Weighted Anderson clusters for the spin-(3/2, ½, 3/2) Heisenberg chain of linked isosceles triangles

Each cell n ∈ ℤ has spins aₙ, bₙ and cₙ of lengths 3/2, ½ and 3/2 (ħ = 1), and

H = Σₙ [aₙ·bₙ + bₙ·cₙ + 0.5 aₙ·cₙ + 2 cₙ·aₙ₊₁].

Bound the ground-state energy per cell, e, by sharing each coupling among its copies in a finite cluster, equally and then optimally.

Gaps come from the printed, rounded bounds.

If the translates of K add up to H, then e is at least K's lowest level. All bounds are verified and rounded outwards. On the consecutive sites a₁, b₁, c₁, a₂ (written a₁…a₂), equal shares give

K = a₁·b₁ + b₁·c₁ + (1/2) a₁·c₁ + 2 c₁·a₂.

The lowest sectors of K begin at −(39 + 4√21)/8 ≈ −7.166 for total spin 0 (2 multiplets), −8.980 for 1 (6), −7.995 for 2 (7) and −4.700 for 3 (5). So e ≥ −8.980.

On a₁…b₂, equal shares give

K = (1/2) (a₁·b₁ + a₂·b₂ + a₁·c₁) + b₁·c₁ + 2 c₁·a₂.

The lowest sectors of K begin at −8.698 for total spin ½ (8 multiplets), −8.7874 for 3/2 (13), −8.130 for 5/2 (12) and −4.858 for 7/2 (8). So e ≥ −8.788.

The lowest multiplet has ⟨a₁·b₁⟩ = 0.56 and ⟨a₂·b₂⟩ = −1.00. To first order, moving part of a positive coupling to a copy with a higher mean raises the level. Optimizing and rounding gives

K = 0.55 a₁·b₁ + 0.45 a₂·b₂ + b₁·c₁ + 0.5 a₁·c₁ + 2 c₁·a₂.

The lowest sectors of K begin at −8.7183 for total spin ½, −8.712 for 3/2, −8.111 for 5/2 and −4.838 for 7/2. So e ≥ −8.719.

Matrix-product states of bond dimension χ give e ≤ −7.479 (χ = 2), −8.342 (χ = 4), −8.412 (χ = 8), −8.419 (χ = 16) and −8.421 (χ = 32 to 48). For 7 of the 13 clusters tried, picked by their results, the table has the lower bound with equal shares, that level's total spin, and the bound with optimized shares. A gap is the distance to −8.421 as a fraction of |e| ≈ 8.421.

cluster | spins | states | equal shares | total spin | gap | optimized | gap | time
a₁…a₂ | 4 | 128 | −8.980 | 1 | 6.6% | −8.980 | 6.6% | 0.01 s
c₁…a₃ | 5 | 512 | −8.597 | ½ | 2.1% | −8.597 | 2.1% | 0.01 s
b₁…a₃ | 6 | 1024 | −9.118 | 0 | 8.3% | −8.597 | 2.1% | 0.05 s
b₁…b₃ | 7 | 2048 | −8.955 | ½ | 6.3% | −8.576 | 1.8% | 0.09 s
a₁…a₃ | 7 | 4096 | −8.742 | ½ | 3.8% | −8.493 | 0.86% | 0.2 s
c₁…c₃ | 7 | 4096 | −8.742 | ½ | 3.8% | −8.493 | 0.86% | 0.2 s
c₁…a₄ | 8 | 16384 | −8.577 | 0 | 1.9% | −8.488 | 0.80% | 0.6 s

So −8.488 ≤ e ≤ −8.421. The lower bound comes from the row c₁…a₄, whose shares are listed below. The cluster b₁…b₃, which cuts a₁·b₁, a₁·c₁ on the left and b₃·c₃, a₃·c₃ on the right, leaves an optimized gap of 0.155, which is 2.2 times the 0.072 of a₁…a₃, which cuts c₀·a₁ on the left and a₃·b₃, a₃·c₃ on the right. On a₁…a₃ optimizing gains 0.249. With the rest kept equal, reweighting aₙ·bₙ and bₙ·cₙ alone recovers 26% of the unrounded gain; aₙ·cₙ alone, 20%; cₙ·aₙ₊₁ alone, 18% (separate gains need not add up).

On c₁…a₄, the rounded shares below, listed from left to right, prove e ≥ −8.488. At the optimum, some state of the lowest level gives all copies of a term one mean. The means are uncertified.

term | copies' means at equal shares | new shares | common mean at the optimum | trial state
aₙ·bₙ | −0.22, −0.97 | 0.4, 0.6 | −0.586 | −0.577
bₙ·cₙ | −0.97, −0.22 | 0.6, 0.4 | −0.586 | −0.577
aₙ·cₙ | −0.54, −0.54 | 0.25, 0.25 | −0.447 | −0.344
cₙ·aₙ₊₁ | −3.67, −3.32, −3.67 | 0.22, 1.56, 0.22 | −3.546 | −3.548

Periodic rings have the uncertified energies per cell −8.5962 for 2 cells (below [−8.488, −8.421]) and −8.4039 for 3 (above).

With coupling J on cₙ·aₙ₊₁, the cluster a₁…b₂ has these rounded best shares. The upper bounds use χ ≤ 16.

J | equal-share bound | shares of aₙ·bₙ | e ≥ | e ≤
0.5 | −4.126 | 0.75, 0.25 | −3.686 | −3.373
1 | −5.574 | 0.75, 0.25 | −5.307 | −4.940
3 | −12.283 | 0.46, 0.54 | −12.260 | −12.003
4 | −15.938 | 0.4, 0.6 | −15.866 | −15.635